Weighted clusters for a compass–Heisenberg-type model on the line graph of the NbO net, K = (1, 1), J = 0.5

Spins 1/2 with Pauli matrices σ = (X, Y, Z) sit on the infinite line graph of the NbO net (a site on each of its bonds, with two sites joined if those bonds meet). Its 3D cell has six sites (A1 to A6), and A4(1,1,0) is A4 shifted by (1,1,0) cells. Each cell's 18 bonds form two symmetry classes:
class 1, K₁ = 1: x-bonds A1–A2, A1–A4(1,1,0), A1–A5(1,1,0), A1–A6, A2–A3, A2–A4(1,0,0), A2–A5(0,0,−1), A3–A4, A3–A5, A3–A6, A4–A6(−1,−1,−1), A5–A6(0,−1,0) (making a connected net)
class 2, K₂ = 1: y-bonds A1–A3(1,1,0), A2–A6, A4–A5(−1,0,−1); z-bonds A1–A3, A2–A6(0,−1,−1), A4–A5 (making chains)
H = Σ K σᵞᵢσᵞⱼ + J Σ σᵢ·σⱼ counts each bond once, with J = 0.5. Here γ is the bond's own axis. Bound the ground-state energy per site, e.

Bounds are rounded outwards (lower ones down, upper ones up). Unless stated otherwise, gaps and percentages come from the printed numbers.

Let k₁, k₂ be the means of ⟨σᵞσᵞ⟩ over each class and c₁, c₂ those of ⟨σ·σ⟩ over each class. Then e = 2k₁ + k₂ + c₁ + 0.5 c₂. A symmetry that permutes the bonds' axes permutes X, Y and Z with them, by a rotation that includes time reversal if the permutation is odd. One bond is diagonal in Bell states, with levels −2.5, −0.5, 1.5, 1.5. Term by term, e ≥ −3 × 2.5 = −7.5000.

Any state bounds e from above. These repeat a unit along the given cell vectors, perhaps with commuting or disjoint gates on top, so that interval arithmetic can evaluate them on the infinite lattice.
optimized unit | repeated by | e ≤
twelve unentangled spins | (1,1,0) (1,0,1) (0,1,1) | −2.5 + 10⁻⁶
twelve spins with 36 commuting gates exp(−iθSᶻSᶻ), one a bond, in local axes | (1,1,0) (1,0,1) (0,1,1) | −2.6517
one 12-site cluster | (1,1,0) (1,0,1) (0,1,1) | −2.5954
one 16-site and one 8-site cluster joined by six 4-site gates | (1,1,2) (1,−1,0) (0,1,−1) | −2.6543

For Anderson's cluster bound, spread one cell's total couplings, 12 for k₁, 6 for k₂, 6 for c₁ and 3 for c₂, over the matching terms in a cluster, to make an operator W. Averaged over its symmetry copies, ⟨W⟩ = 6e in the ground state, so e ≥ λ/6 for its lowest eigenvalue λ. The weights can be tuned, and other terms added with weights that cancel over equivalent places, since neither changes that average. These are six of 49 clusters tried with tuned weights, each the best trade-off of bound and simplicity in its size range, except V, picked as a weaker contrast:
I, A1 with four of its six neighbours: A1, A4(1,1,0), A5(1,1,0), A3(1,1,0), A2
II, A1 with its six neighbours: A1, A3, A3(1,1,0), A2, A6, A4(1,1,0), A5(1,1,0)
III, A1 with its six neighbours and two further sites: A1, A3, A3(1,1,0), A1(1,1,0), A1(−1,−1,0), A2, A6, A4(1,1,0), A5(1,1,0)
IV, a class-1 bond with its eight neighbours: A1, A2, A3, A6, A3(1,1,0), A6(0,−1,−1), A4(1,0,0), A5(0,0,−1), A4(1,1,0), A5(1,1,0)
V, A1 with its six neighbours and four further sites: A1, A3, A3(1,1,0), A2, A6, A4(1,1,0), A5(1,1,0), A2(0,1,1), A5(0,1,−1), A6(0,−1,−1), A4(2,1,1)
VI, A1 with its six neighbours and six further sites: A1, A3, A3(1,1,0), A1(1,1,0), A1(−1,−1,0), A2, A6, A4(1,1,0), A5(1,1,0), A4, A5, A2(1,1,0), A6(1,1,0)

The table has certified lower bounds on e, with the number of free weights in brackets. The gap is from a row's best bound to the best trial state's energy, relative to that energy's magnitude, 2.6543.
cluster | sites | bonds by class | equal weights | tuned weights | added pair terms | added four-site terms | gap | seconds
I | 5 | 5+2 | −2.8468 | −2.7823 (6) | −2.7686 (14) | −2.7661 (21) | 4.2% | 0.1
II | 7 | 8+4 | −2.7750 | −2.6931 (4) | −2.6735 (9) | −2.6709 (16) | 0.63% | 0.5
III | 9 | 8+6 | −3.2247 | −2.6930 (6) | −2.6722 (19) | −2.6663 (107) | 0.45% | 14
IV | 10 | 12+6 | −2.7639 | −2.6778 (12) | −2.6622 (34) | not run | 0.30% | 9
V | 11 | 8+8 | −3.4112 | −2.6913 (6) | −2.6662 (23) | not run | 0.45% | 8
VI | 13 | 16+8 | −2.7454 | −2.6887 (12) | −2.6622 (40) | not run | 0.30% | 54
On IV, tuned weights close 79% of the gap from −2.7639 and added pair terms 14%.

Number the sites of IV from 1 to 10. Each row's terms share its weight evenly.
for | terms | equal weight | mean in a ground state of that W | tuned weight
k₁ | 1–2 | 1 | −0.908 | 5.6
k₁ | 1–4, 2–3 | 2 | −0.879 | 4.1
k₁ | 1–9, 1–10, 2–7, 2–8 | 4 | −0.917 | 4.7
k₁ | 3–4 | 1 | −0.974 | −1.8
k₁ | 5–9, 5–10, 6–7, 6–8 | 4 | −0.935 | −0.6
k₂ | 1–3, 2–4 | 2 | −0.082 | 2.9
k₂ | 1–5, 2–6 | 2 | −0.046 | 2.4
k₂ | 7–8, 9–10 | 2 | −0.078 | 0.7
c₁ | 1–2 | 0.5 | −1.136 | 0.9
c₁ | 1–4, 2–3 | 1 | −1.093 | 1.3
c₁ | 1–9, 1–10, 2–7, 2–8 | 2 | −1.237 | 2.7
c₁ | 3–4 | 0.5 | −1.727 | 0.4
c₁ | 5–9, 5–10, 6–7, 6–8 | 2 | −1.505 | 0.7
c₂ | 1–3, 2–4 | 1 | 0.925 | 1.3
c₂ | 1–5, 2–6 | 1 | 0.959 | 0.1
c₂ | 7–8, 9–10 | 1 | 1.000 | 1.6
Equal weights let c₁ be −1.727 on 3–4 but −1.093 on the equivalent 1–4. Tuning gives these two terms the weights 0.40 and 0.65, and both means become −1.184 in a mixture of the tuned W's lowest states. With these rounded weights, interval Cholesky factorization proves W ≥ −16.0706, so e ≥ −2.6785. The table's −2.6778 comes from a separate certificate, with the weights tuned to seven decimals.

That optimum still tells apart operators that the lattice makes equivalent. Added terms equalize the sets (a), (b) and (c) in turn, each the best of up to four tried, using six of the 22 further free weights.
set | added terms | mean just before its turn | weight
(a) | X₁X₆, X₂X₅ | −0.889 | 2.03
(a) | X₃X₆, X₄X₅ | −0.903 | −0.76
(a) | X₃X₉, X₃X₁₀, X₄X₇, X₄X₈ | −0.925 | −1.27
(b) | Y₂Y₅, Z₁Z₆ | 0.010 | −0.54
(b) | Y₄Y₅, Z₃Z₆ | 0.080 | 0.03
(b) | Y₄Y₇, Y₄Y₈, Z₃Z₉, Z₃Z₁₀ | 0.059 | 0.51
(c) | Y₁Y₃, Z₂Z₄ | 0.099 | 3
(c) | Y₂Y₆, Z₁Z₅ | 0.101 | 1.15
(c) | Y₉Y₁₀, Z₇Z₈ | 0.092 | −4.15
The 16 earlier weights are now 4.3, 0.53, 9.47, −0.67, −1.63, 5.61, 3.67, −3.28, 1.17, 1.79, 2.2, 0.28, 0.56, −0.95, −0.18, 4.13. With this rounding, W ≥ −15.9928, so e ≥ −2.6655, a gain of 0.013. With unrounded weights, the three steps bring 66%, 15% and 19% of the gain. The table's −2.6622 comes from a separate certificate, with all 34 free weights tuned to seven decimals.

The best lower bound is the table's entry for IV with added pair terms, whose certificate isn't printed. So −2.6622 ≤ e ≤ −2.6543, which is 0.1543 to 0.1622 below the unentangled state's −2.5.
uncertified mean | optimum of cluster IV | best trial state | difference × coefficient in e
k₁ | −0.9403 | −0.9487 | −0.0168
k₂ | −0.0807 | −0.0755 | 0.0052
c₁ | −1.1742 | −1.1650 | 0.0092
c₂ | 0.9467 | 0.9672 | 0.0103
The last column adds up to 0.0079, which is cluster IV's gap.

Retuning cluster IV, without added terms, at other values of J gives these bounds, beside its uncertified means:
J | e ≥ | k₁ | k₂ | c₁ | c₂
−0.1 | −1.9790 | −0.95 | −0.15 | −0.89 | 0.97
0.1 | −2.1685 | −0.97 | −0.13 | −1.03 | 0.98
0.3 | −2.4049 | −0.96 | −0.11 | −1.12 | 0.96
0.7 | −2.9805 | −0.90 | −0.07 | −1.23 | 0.88
0.9 | −3.3089 | −0.85 | −0.07 | −1.25 | 0.79
1.3 | −4.0365 | −0.72 | −0.10 | −1.20 | 0.48
Used as a trial state at another J, the original ground state has energy e + (2c₁ + c₂)(J − 0.5), which can't be below that row's bound. Since e ≤ −2.6543, J = 0.7 gives 2c₁ + c₂ ≥ (−2.9805 + 2.6543)/0.2 ≥ −1.631 and J = 0.3 gives 2c₁ + c₂ ≤ (−2.4049 + 2.6543)/(−0.2) ≤ −1.247.